CO₃²⁹⁺ as a triangle with a tail: a lower bound from the local energy of a combination of Slater functions

An electron moves around these fixed nuclei, with positions (x, y, z) in bohr:
  1: charge 6 at (0.104, 0, 0)
  2: charge 8 at (−0.329, 0.25, 0)
  3: charge 8 at (−0.329, −0.25, 0)
  4: charge 8 at (0.615, 0, 0)
E is the ground-state energy. In atomic units, without the constant repulsion between the nuclei, H = −∇²/2 + V, where V is the sum over the nuclei of −(charge)/(distance from the nucleus). Write Δ for ∇².
A variational calculation with many Gaussians gives E ≈ −73.36 (computed). The task is to prove a lower bound without a basis set.

Terms that are alike share a coefficient, and are written as sums:
  Σ is over all the nuclei
  Σ_A is over nucleus 1
  Σ_C is over nucleus 4
  Σ_K is over the pairs (1, 2) and (1, 3), 0.50 apart
  Σ_L is over the pair (1, 4), 0.51 apart
  Σ_M is over the pair (2, 3), 0.50 apart
  Σ_T is over the triple (1, 2, 3)
Inside a sum, a, b and d are the electron's distances from the first, second and third nucleus. So |∇a| = 1 and Δa = 2/a, and c = ∇a·∇b is the cosine of the angle between the directions to the two nuclei. Also r² = x² + y² + z².

For a positive function P, which may have cusps but no kink across a surface, the local energy of φ = P is
  W = Hφ/φ = V − ΔP/(2P).
For any state ψ, integration by parts gives ⟨ψ|H − W|ψ⟩ = ∫|∇ψ − ψ∇φ/φ|²/2 ≥ 0, so E ≥ inf W (Barta's inequality). If P is a linear combination of fixed functions, W ≥ a given bound is one linear constraint on the coefficients for each point, so the best bound comes from linear programs, and needs no integrals. Only a few constraints are active. Adding a multiple of f to P changes W at the rate ((V − W)f − Δf/2)/P. The sum of these rates, weighted by the active constraints' Lagrange multipliers, is the rate at which the best bound starts to change, so it gives the coefficient's sign. The exception is an f that outgrows P far away, as a negative coefficient would then make P negative. Limits are for ε → 0⁺. Where W diverges, the constraint is that its leading coefficient is not negative, and the rates are those of that coefficient. The rates use the printed coefficients. Multipliers and optimized values are only computed. The multipliers add up to 1, apart from those where W diverges, and negligible ones are left out. “Proved” means that P > 0 and W ≥ the bound were verified for all configurations by interval arithmetic on boxes, with 1/r as a coordinate far away, and with each pole bounded through its coefficient. Proved bounds are rounded down, and the gaps and their percentages come from the bounds and E as printed.

Far away, W tends to −k²/2 if P falls off as exp(−kr), so the bound can only approach E if k ≤ √(−2E) ≈ 12.1. Start with equal orbitals on all the nuclei, P = Σ(exp(−11a)). At a nucleus, W has a pole with coefficient 11/P minus the charge. For one nucleus of each kind:
  nucleus 1: P ≈ 1.012, coefficient 4.870
  nucleus 2: P ≈ 1.008, coefficient 2.913
  nucleus 4: P ≈ 1.004, coefficient 2.956
No pole is negative, and E ≥ −109 is proved, which leaves a gap of 36 to the computed E. W is lowest at (−0.19, 0, 0), 0.29 from nuclei 1, 2 and 3, which is constraint (1).

Each new term comes from a scan of simple ones, with exponents and constants sized from the variational calculation. Every candidate in turn is added, with all the coefficients roughly optimized, and is set aside if that fails or makes them very large. One of the rest is picked by how close its bound comes to the computed E, with a penalty for a long formula. The other candidates shown are sampled afterwards, favouring those that gain, but leaving out any that beat it or nearly tie. Pairs of the candidates shown are tried too, though some may be skipped. A pair is kept only if it looks clearly better than those tried that include the term picked and have no tiny coefficient. The search also tries dropping a term that it added earlier. These tries are reported only when they are adopted.

Round 1. About 110 candidates are tried for a term βf, including these:
  f = Σ_L((a + b) exp(−5.5a − 5.5b)), Δf = Σ_L((2/a − 11(a + b)/a + 2/b − 11(a + b)/b − 22(1 + c) + 60.5(1 + c)(a + b)) exp(−5.5a − 5.5b)). It outgrows P far away, so β ≥ 0.
  f = r² exp(−11√(0.03 + r²)), Δf = (6 + 121r⁴/(0.03 + r²) + 11r⁴/((0.03 + r²)√(0.03 + r²)) − 77r²/√(0.03 + r²)) exp(−11√(0.03 + r²)). It outgrows P far away, so β ≥ 0.
  f = Σ_K(exp(−10a − 10b)), Δf = Σ_K((−20/a − 20/b + 200 + 200c) exp(−10a − 10b)).
  f = Σ_K((a + b)² exp(−5.5a − 5.5b)), Δf = Σ_K((4(a + b)/a − 11(a + b)²/a + 4(a + b)/b − 11(a + b)²/b + 4(1 + c) − 44(1 + c)(a + b) + 60.5(1 + c)(a + b)²) exp(−5.5a − 5.5b)). It outgrows P far away, so β ≥ 0.
  f = Σ_L(exp(−8.8a − 2.2b)), Δf = Σ_L((−17.6/a − 4.4/b + 4.84(17 + 8c)) exp(−8.8a − 2.2b)).
  f = Σ_C(a exp(−20a)), Δf = Σ_C((2/a − 80 + 400a) exp(−20a)).
With all the coefficients optimized again:
  f | rate at (1) | best β | bound
  Σ_L((a + b) exp(−5.5a − 5.5b)) | 0.067 | no gain (meaning under about 1% of what is left to gain)
  r² exp(−11√(0.03 + r²)) | 0.75 | 5.2 | −106
  Σ_K(exp(−10a − 10b)) | 1.9 | 4.2 | −106
  Σ_K((a + b)² exp(−5.5a − 5.5b)) | 8.3 | 8.2 | −90
  Σ_L(exp(−8.8a − 2.2b)) | −0.55 | no gain
  Σ_C(a exp(−20a)) | −0.000085 | no gain
Keep Σ_K((a + b)² exp(−5.5a − 5.5b)), so that P = Σ(exp(−11a)) + β Σ_K((a + b)² exp(−5.5a − 5.5b)).
With β = 8, E ≥ −89.6 is proved, which leaves a gap of 16.
At the optimum, the active constraint is:
  (1) (−0.24, 0.146, 0), 0.14 from nucleus 2: multiplier 1

Round 2. About 110 candidates are tried for a term γf, including these:
  f = Σ_M((a² − b²) exp(−30a) + (b² − a²) exp(−30b)), Δf = Σ_M((−180a + 60b²/a + 900a² − 900b² + 120bc) exp(−30a) + (60a²/b − 180b − 900a² + 120ac + 900b²) exp(−30b)).
  f = Σ_A(exp(−11a)/(0.5 + a)), Δf = Σ_A((−22/(a(0.5 + a)) + 121/(0.5 + a) − 2/(a(0.5 + a)²) + 22/(0.5 + a)² + 2/(0.5 + a)³) exp(−11a)).
  f = r² exp(−11√(0.1 + r²)), Δf = (6 + 121r⁴/(0.1 + r²) + 11r⁴/((0.1 + r²)√(0.1 + r²)) − 77r²/√(0.1 + r²)) exp(−11√(0.1 + r²)).
  f = Σ_M((a² − b²) exp(−20a) + (b² − a²) exp(−20b)), Δf = Σ_M((−120a + 40b²/a + 400a² − 400b² + 80bc) exp(−20a) + (40a²/b − 120b − 400a² + 80ac + 400b²) exp(−20b)).
  f = Σ_L(ab exp(−5.5a − 5.5b)), Δf = Σ_L((2a/b + 2b/a − 11a(2 + c) − 11b(2 + c) + 2c + 60.5ab(1 + c)) exp(−5.5a − 5.5b)).
  f = x² exp(−11√(0.1 + r²))/(0.1 + r²), Δf = (2/(0.1 + r²) − 77x²/((0.1 + r²)√(0.1 + r²)) − 14x²/(0.1 + r²)² + 121r²x²/(0.1 + r²)² + 55r²x²/((0.1 + r²)²√(0.1 + r²)) + 8r²x²/(0.1 + r²)³) exp(−11√(0.1 + r²)).
With all the coefficients optimized again:
  f | rate at (1) | best γ | bound
  Σ_M((a² − b²) exp(−30a) + (b² − a²) exp(−30b)) | 2.2 | 0.28 | −89.0
  Σ_A(exp(−11a)/(0.5 + a)) | −2.4 | −0.27 | −88.9
  r² exp(−11√(0.1 + r²)) | 0.011 | 33 | −89.2
  Σ_M((a² − b²) exp(−20a) + (b² − a²) exp(−20b)) | 3.7 | 0.43 | −88.7
  Σ_L(ab exp(−5.5a − 5.5b)) | −0.018 | no gain
  x² exp(−11√(0.1 + r²))/(0.1 + r²) | 0.23 | 8.9 | −87.4
Keep x² exp(−11√(0.1 + r²))/(0.1 + r²), so that P = Σ(exp(−11a)) + β Σ_K((a + b)² exp(−5.5a − 5.5b)) + γx² exp(−11√(0.1 + r²))/(0.1 + r²).
With γ = 9 and β = 6, E ≥ −87.6 is proved, which leaves a gap of 14.
At the optimum, the active constraints are:
  (1) (−0.25, 0.15, 0), 0.13 from nucleus 2: multiplier 0.75
  (2) (−0.04, 0.06, 0), 0.16 from nucleus 1: multiplier 0.25

Round 3. About 110 candidates are tried for a term δf, including these:
  f = Σ_K(ab exp(−10a − 10b)), Δf = Σ_K((2a/b + 2b/a − 20a(2 + c) − 20b(2 + c) + 2c + 200ab(1 + c)) exp(−10a − 10b)).
  f = Σ_L((b − a) exp(−11b)), Δf = Σ_L((−2/a + 2/b − 44 + 22a/b − 121a + 121b + 22c) exp(−11b)).
  f = Σ_C(a² exp(−20a)), Δf = Σ_C((6 − 120a + 400a²) exp(−20a)).
  f = Σ_M((a² − b²) exp(−20a) + (b² − a²) exp(−20b)).
  f = Σ_K(exp(−2.2a − 8.8b)), Δf = Σ_K((−4.4/a − 17.6/b + 4.84(17 + 8c)) exp(−2.2a − 8.8b)).
With all the coefficients optimized again:
  f | rates at (1), (2) | weighted sum | best δ | bound
  Σ_K(ab exp(−10a − 10b)) | 0.018, 0.068 | 0.031 | 210 | −85.4
  Σ_L((b − a) exp(−11b)) | −0.0046, −0.035 | −0.012 | no gain
  Σ_C(a² exp(−20a)) | −0.0000064, −0.00026 | −0.000070 | no gain
  Σ_M((a² − b²) exp(−20a) + (b² − a²) exp(−20b)) | 4.4, 0.052 | 3.3 | 0.50 | −86.5
  Σ_K(exp(−2.2a − 8.8b)) | 8.8, 0.86 | 6.8 | 0.57 | −86.5
Some of their pairs, including the one that looked best, as δf + ηg:
  f | g | best δ, η | bound
  Σ_C(a² exp(−20a)) | Σ_K(exp(−2.2a − 8.8b)) | 69, 1.5 | −84.2
  Σ_K(ab exp(−10a − 10b)) | Σ_M((a² − b²) exp(−20a) + (b² − a²) exp(−20b)) | 270, 0.39 | −85.2
  Σ_M((a² − b²) exp(−20a) + (b² − a²) exp(−20b)) | Σ_K(exp(−2.2a − 8.8b)) | 0.40, 0.24 | −86.5
  Σ_L((b − a) exp(−11b)) | Σ_K(exp(−2.2a − 8.8b)) | 0.80, 3.1 | −82.8
Keep Σ_L((b − a) exp(−11b)) and Σ_K(exp(−2.2a − 8.8b)), so that P = Σ(exp(−11a)) + β Σ_K((a + b)² exp(−5.5a − 5.5b)) + γx² exp(−11√(0.1 + r²))/(0.1 + r²) + δ Σ_L((b − a) exp(−11b)) + η Σ_K(exp(−2.2a − 8.8b)).
With η = 3, δ = 0.8, γ = −3 and β = 20, E ≥ −82.9 is proved, which leaves a gap of 9.5.
At the optimum, the active constraints are:
  (1) (−0.35, 0.08, 0), 0.17 from nucleus 2: multiplier 0.809
  (2) (0.02, 0, 0), 0.084 from nucleus 1: multiplier 0.19
  (3) (0.38, 0, 0), 0.24 from nucleus 4: multiplier 0.001

Round 4. So far k = 11. Try other values in P = Σ(exp(−ka)) + β Σ_K((a + b)² exp(−0.5ka − 0.5kb)) + γx² exp(−k√(0.1 + r²))/(0.1 + r²) + δ Σ_L((b − a) exp(−kb)) + η Σ_K(exp(−0.2ka − 0.8kb)), optimizing the coefficients for each:
  k = 8.7: −85.1
  k = 9.6: −83.8
  k = 10: −83.2
  k = 11: −82.8
  k = 12: −83.8
So k stays at 11.

Round 5. About 110 candidates are tried for a term ζf, including these:
  f = Σ_T((a + b + d) exp(−3.7a − 3.7b − 3.7d)).
  f = Σ_M(exp(−11a − 5.5b) + exp(−5.5a − 11b)), Δf = Σ_M((−22/a − 11/b + 151.25 + 121c) exp(−11a − 5.5b) + (−11/a − 22/b + 151.25 + 121c) exp(−5.5a − 11b)).
  f = Σ_L((a + b)² exp(−5.5a − 5.5b)), Δf = Σ_L((4(a + b)/a − 11(a + b)²/a + 4(a + b)/b − 11(a + b)²/b + 4(1 + c) − 44(1 + c)(a + b) + 60.5(1 + c)(a + b)²) exp(−5.5a − 5.5b)).
  f = Σ_M(ab exp(−10a − 10b)), Δf = Σ_M((2a/b + 2b/a − 20a(2 + c) − 20b(2 + c) + 2c + 200ab(1 + c)) exp(−10a − 10b)).
  f = Σ_M((a + b) exp(−5.5a − 5.5b)), Δf = Σ_M((2/a − 11(a + b)/a + 2/b − 11(a + b)/b − 22(1 + c) + 60.5(1 + c)(a + b)) exp(−5.5a − 5.5b)).
With all the coefficients optimized again:
  f | rates at (1), (2), (3) | weighted sum | best ζ | bound
  Σ_T((a + b + d) exp(−3.7a − 3.7b − 3.7d)) | 0.49, 0.082, −0.13 | 0.41 | 11 | −79.6
  Σ_M(exp(−11a − 5.5b) + exp(−5.5a − 11b)) | 2.0, −0.14, −0.0029 | 1.6 | 1.5 | −81.2
  Σ_L((a + b)² exp(−5.5a − 5.5b)) | −0.025, −0.085, 1.1 | −0.035 | no gain
  Σ_M(ab exp(−10a − 10b)) | 0.023, −0.0023, −0.000065 | 0.018 | 110 | −81.4
  Σ_M((a + b) exp(−5.5a − 5.5b)) | 0.77, −0.28, −0.032 | 0.57 | 2.8 | −81.6
Keep Σ_T((a + b + d) exp(−3.7a − 3.7b − 3.7d)), so that P = Σ(exp(−11a)) + β Σ_K((a + b)² exp(−5.5a − 5.5b)) + γx² exp(−11√(0.1 + r²))/(0.1 + r²) + δ Σ_L((b − a) exp(−11b)) + η Σ_K(exp(−2.2a − 8.8b)) + ζ Σ_T((a + b + d) exp(−3.7a − 3.7b − 3.7d)).
With ζ = 10, η = 0.8, δ = 1.1, γ = 10 and β = 0.3, E ≥ −79.8 is proved, which leaves a gap of 6.4.

In all, P = Σ(exp(−11a)) + 0.3 Σ_K((a + b)² exp(−5.5a − 5.5b)) + 10x² exp(−11√(0.1 + r²))/(0.1 + r²) + 1.1 Σ_L((b − a) exp(−11b)) + 0.8 Σ_K(exp(−2.2a − 8.8b)) + 10 Σ_T((a + b + d) exp(−3.7a − 3.7b − 3.7d))
gives E ≥ −79.8. The gap is 8.8% of the binding energy, −E.